Density-matrix bounds for formaldoxime (H₂CNOH) as it twists about C–N, (6e, 6o)

The model geometry is planar Cs, with these bond lengths in Å: C–N 1.26; N–O 1.39; C–H1 1.09; C–H2 1.08; O–H3 0.97. Angles: O–N–C 116°, H1–C–N 124°, H2–C–N 116°, H3–O–N 105°. Dihedrals: O–N–C–H1 0°, H3–O–N–C 180°. From there the two halves turn rigidly about C–N, until the dihedral H1–C–N–O is θ = 0°, 20°, 40°, 55°, 70°, 80° and 90°. At each point H is the Coulomb Hamiltonian of 6 electrons in the 6 natural orbitals of a singlet CASSCF/cc-pVDZ solution, with 9 inner orbitals kept full. This finite model is defined by its integrals in double precision, and its lower bounds say nothing about the continuum.

Orbitals at 0° (main atomic weights):
1: σ(C–N, C–H2); N 2p 27%, C 2s 26%, H2 1s 24%
2: σ(C–N, C–H2); C 2p 48%, N 2p 26%
3: π(C–N); N 2p 51%, C 2p 48%
4: π*(C–N); C 2p 52%, N 2p 45%
5: σ*(C–N, C–H2); C 2s 37%, N 2p 17%, C 2p 15%
6: σ*(C–H2); H2 1s 42%, C 2p 41%

E(θ) is H's lowest singlet eigenvalue, in millihartree (mEh) from −168.856 hartree. The correlation energy will mean its depth below the restricted Hartree–Fock solution of H that is reached from Φ, the closed-shell determinant of these orbitals with most weight in that state. How do the lower bounds hold up along this path, and do MP2 or coupled cluster fall below them?

Energy bounds are rounded outwards (lower ones down, upper ones up), and MP2, CCSD and CCSD(T) energies towards E. The bounds' gaps, and the percentages that follow, come from the printed numbers.

⟨H⟩ is linear in the one- and two-electron density matrices (the moments), so its minimum under conditions that every state obeys is a lower bound, here certified in interval arithmetic. The minimizing moments are called the optimum. With annihilators a, occupations n = a†a and their total N, ⟨B†B⟩ ≥ 0 for any linear combination B of monomials aa (D), a†a† (Q) or a†a (G). For aaa (T1) or a†aa (T2), the three-electron terms cancel in ⟨B†B + BB†⟩ ≥ 0. The moments are spin-invariant, and obey the sum rules ⟨X(N − 6)⟩ = ⟨XS_z⟩ = 0 for X = 1 or a†a.

Full CI gives the trial state Ψ, which is numerically exact, so the gaps below are the lower bounds' own slack.
θ | natural occupations | weight of Φ | correlation energy | E ≤
0° | 1.98 1.98 1.93 0.07 0.02 0.02 | 0.94 | 85.8 | −86.277
20° | 1.98 1.98 1.92 0.08 0.02 0.02 | 0.94 | 86.4 | −78.249
40° | 1.98 1.98 1.91 0.09 0.02 0.02 | 0.94 | 88.4 | −54.602
55° | 1.98 1.98 1.90 0.11 0.02 0.02 | 0.93 | 91.0 | −27.500
70° | 1.98 1.98 1.86 0.14 0.02 0.02 | 0.91 | 95.1 | 6.131
80° | 1.98 1.98 1.81 0.19 0.02 0.02 | 0.89 | 99.2 | 30.825
90° | 1.99 1.98 1.31 0.69 0.02 0.01 | 0.64 | 122 | 54.228

Lower bounds, with each gap as a share of the correlation energy:
θ | DQ | DQG | DQG+T1 | DQG+T1+T2
0° | −297 (246%) | −91.54 (6.1%) | −87.392 (1.3%) | −86.438 (0.19%)
20° | −288 (243%) | −83.60 (6.2%) | −79.371 (1.3%) | −78.409 (0.19%)
40° | −261 (233%) | −60.24 (6.4%) | −55.741 (1.3%) | −54.758 (0.18%)
55° | −229 (221%) | −33.53 (6.6%) | −28.661 (1.3%) | −27.650 (0.16%)
70° | −187.2 (203%) | −0.50 (7.0%) | 4.923 (1.3%) | 5.990 (0.15%)
80° | −155.0 (187%) | 23.62 (7.3%) | 29.551 (1.3%) | 30.694 (0.13%)
90° | −104.8 (130%) | 46.09 (6.7%) | 52.860 (1.1%) | 54.131 (0.080%)
mean seconds | 0.2 | 0.3 | 0.5 | 2.9

Next is the DQG optimum, uncertified. An eigenvalue is the least value of a condition's mean square over B with coefficients of norm 1 (– if above −10⁻⁵).
θ | DQG gap | largest difference from Ψ's occupations | T1 eigenvalue | T2 eigenvalue | gap closed by T1
0° | 5.263 | 0.0074 | −0.0037 | −0.0053 | 79%
20° | 5.351 | 0.0078 | −0.0037 | −0.0054 | 79%
40° | 5.638 | 0.0089 | −0.0037 | −0.0056 | 80%
55° | 6.03 | 0.010 | −0.0039 | −0.0060 | 81%
70° | 6.631 | 0.012 | −0.0043 | −0.0065 | 82%
80° | 7.205 | 0.014 | −0.0044 | −0.0068 | 82%
90° | 8.138 | 0.0058 | −0.0056 | −0.0085 | 83%

At 0°, Ψ has the leading weights |222000⟩ 0.945, |220200⟩ 0.031, |121110⟩ 0.0047 (digits are occupations of that point's natural orbitals, in order). The DQG optimum violates T2, for example on orbitals 1, 2 [σ(C–N, C–H2)], 4 [π*(C–N)], 5 [σ*(C–N, C–H2)] and 6 [σ*(C–H2)]. Take B₁ = a†₄↓a₆↑a₁↑ and B₂ = a†₄↓a₅↑a₂↑ (braces are anticommutators).
rounded mean of | Ψ | DQG
{B₁†, B₁} = n₁↑(1−n₄↓)n₆↑ + (1−n₁↑)n₄↓(1−n₆↑) = n₄↓ − n₁↑n₄↓ + n₁↑n₆↑ − n₄↓n₆↑ | 0.0064 | 0.0077
{B₂†, B₂} = n₂↑(1−n₄↓)n₅↑ + (1−n₂↑)n₄↓(1−n₅↑) | 0.0047 | 0.0021
{B₁†, B₂} = [(1−n₄↓) + n₄↓]a†₁↑a†₆↑a₅↑a₂↑ = a†₁↑a†₆↑a₅↑a₂↑ | −0.0050 | −0.0053
In the last column the cross term's size exceeds the Cauchy–Schwarz limit √(0.0077×0.0021) = 0.0040. For B = B₁ + 2B₂, ⟨B†B + BB†⟩ = 0.0077 + 4×0.0021 − 4×0.0053 = −0.0051, against 0.0052 in Ψ. Alone, this 2×2 block gives E ≥ −91.46, closing 1.5% of the gap.

That optimum also violates T1, for example on orbitals 1 [σ(C–N, C–H2)], 3 [π(C–N)] and 4 [π*(C–N)]. Take B₁ = a₃↑a₁↓a₁↑ and B₂ = a₄↓a₄↑a₃↑.
rounded mean of | Ψ | DQG
{B₁†, B₁} = n₁↑n₁↓n₃↑ + (1−n₁↑)(1−n₁↓)(1−n₃↑) = 1 − n₁↑ − n₁↓ − n₃↑ + n₁↑n₁↓ + n₁↑n₃↑ + n₁↓n₃↑ | 0.9521 | 0.9519
{B₂†, B₂} = n₃↑n₄↑n₄↓ + (1−n₃↑)(1−n₄↑)(1−n₄↓) | 0.0005 | −0.0002
{B₁†, B₂} = [n₃↑ + (1−n₃↑)]a†₁↑a†₁↓a₄↓a₄↑ = a†₁↑a†₁↓a₄↓a₄↑ | −0.0136 | −0.0247
The last column's −0.0002 for B₂ is already impossible, and the cross term makes it worse. For B = B₁ + 23B₂, ⟨B†B + BB†⟩ = 0.9519 − 529×0.0002 − 46×0.0247 = −0.2901, against 0.5910 in Ψ. Alone, this 2×2 block gives E ≥ −91.51, closing 0.6% of the gap.

At 90°, where the DQG gap is largest in mEh, Ψ has the leading weights |222000⟩ 0.644, |220200⟩ 0.333, |211110⟩ 0.0052. The DQG optimum violates T1, for example on orbitals 2 [σ(C–H2)], 3, 4 [mixed] and 5 [σ*(C–H2)]. Take B₁ = a₃↑a₂↓a₂↑, B₂ = a₅↓a₅↑a₃↑ and B₃ = a₅↑a₄↓a₂↑.
rounded mean of | Ψ | DQG
{B₁†, B₁} = n₂↑n₂↓n₃↑ + (1−n₂↑)(1−n₂↓)(1−n₃↑) = 1 − n₂↑ − n₂↓ − n₃↑ + n₂↑n₂↓ + n₂↑n₃↑ + n₂↓n₃↑ | 0.6509 | 0.6521
{B₂†, B₂} = n₃↑n₅↑n₅↓ + (1−n₃↑)(1−n₅↑)(1−n₅↓) | 0.3407 | 0.3441
{B₃†, B₃} = n₂↑n₄↓n₅↑ + (1−n₂↑)(1−n₄↓)(1−n₅↑) | 0.0048 | 0.0024
{B₁†, B₂} = [n₃↑ + (1−n₃↑)]a†₂↑a†₂↓a₅↓a₅↑ = a†₂↑a†₂↓a₅↓a₅↑ | −0.0779 | −0.0867
{B₁†, B₃} = [n₂↑ + (1−n₂↑)]a†₂↓a†₃↑a₅↑a₄↓ = a†₂↓a†₃↑a₅↑a₄↓ | −0.0355 | −0.0392
{B₂†, B₃} = −[n₅↑ + (1−n₅↑)]a†₃↑a†₅↓a₄↓a₂↑ = −a†₃↑a†₅↓a₄↓a₂↑ | 0.0269 | 0.0302
For B = B₁ − B₂ + 13B₃, the last column gives ⟨B†B + BB†⟩ = 0.6521 + 0.3441 + 169×0.0024 + 2×0.0867 − 26×0.0392 − 26×0.0302 = −0.2292, against 0.3362 in Ψ. Alone, this 3×3 block gives E ≥ 46.21, closing 1.5% of the gap.

That optimum also violates T2, for example on orbitals 2 [σ(C–H2)], 3, 4 [mixed] and 5 [σ*(C–H2)]. Take B₁ = a†₃↓a₄↑a₂↑ and B₂ = a†₂↓a₅↑a₂↑.
rounded mean of | Ψ | DQG
{B₁†, B₁} = n₂↑(1−n₃↓)n₄↑ + (1−n₂↑)n₃↓(1−n₄↑) = n₃↓ − n₂↑n₃↓ + n₂↑n₄↑ − n₃↓n₄↑ | 0.3410 | 0.3443
{B₂†, B₂} = n₂↑(1−n₂↓)n₅↑ + (1−n₂↑)n₂↓(1−n₅↑) | 0.0043 | 0.0017
{B₁†, B₂} = −[n₂↑ + (1−n₂↑)]a†₂↓a†₄↑a₅↑a₃↓ = −a†₂↓a†₄↑a₅↑a₃↓ | 0.0269 | 0.0302
In the last column the cross term's size exceeds the Cauchy–Schwarz limit √(0.3443×0.0017) = 0.0242. For B = B₁ − 9B₂, ⟨B†B + BB†⟩ = 0.3443 + 81×0.0017 − 18×0.0302 = −0.0616, against 0.2051 in Ψ. Alone, this 2×2 block gives E ≥ 46.15, closing 0.7% of the gap.

MP2, CCSD (iterated from the CISD amplitudes) and CCSD(T) are floating-point values for the same H, on the restricted Hartree–Fock solution that Φ relaxes to. A value below a lower bound is marked with the first rung that shows it. Unmarked values lie above E.
θ | HOMO–LUMO gap (hartree) | MP2 | CCSD | CCSD(T)
0° | 0.73 | −67.0 | −85.93 | −86.01
20° | 0.71 | −58.6 | −77.89 | −77.98
40° | 0.68 | −33.4 | −54.22 | −54.32
55° | 0.63 | −4.2 | −27.09 | −27.20
70° | 0.57 | 33.4 | 6.62 | 6.45
80° | 0.51 | 62.9 | 31.44 | 31.14
90° | 0.37 | 117.3 | 55.09 | 53.22 < DQG+T1+T2
CCSD(T) is below this H's exact energy at 90°, by at least 54.131 − 53.22 = 0.911 mEh (0.75% of the correlation energy).

One point's lower bound and another's upper bound enclose E(90°) − E(0°), which the trial energies put at 140.505.
conditions | at least | at most | width over that
DQG | 46.09 − (−86.277) = 132.367 | 54.228 − (−91.54) = 145.768 | 9.5%
DQG+T1 | 52.860 − (−86.277) = 139.137 | 54.228 − (−87.392) = 141.62 | 1.8%
DQG+T1+T2 | 54.131 − (−86.277) = 140.408 | 54.228 − (−86.438) = 140.666 | 0.18%
DQG proves that 0° is the lowest of these points in this orbital space, whereas DQ cannot rule out 20°, 40°, 55°, 70°, 80° or 90°.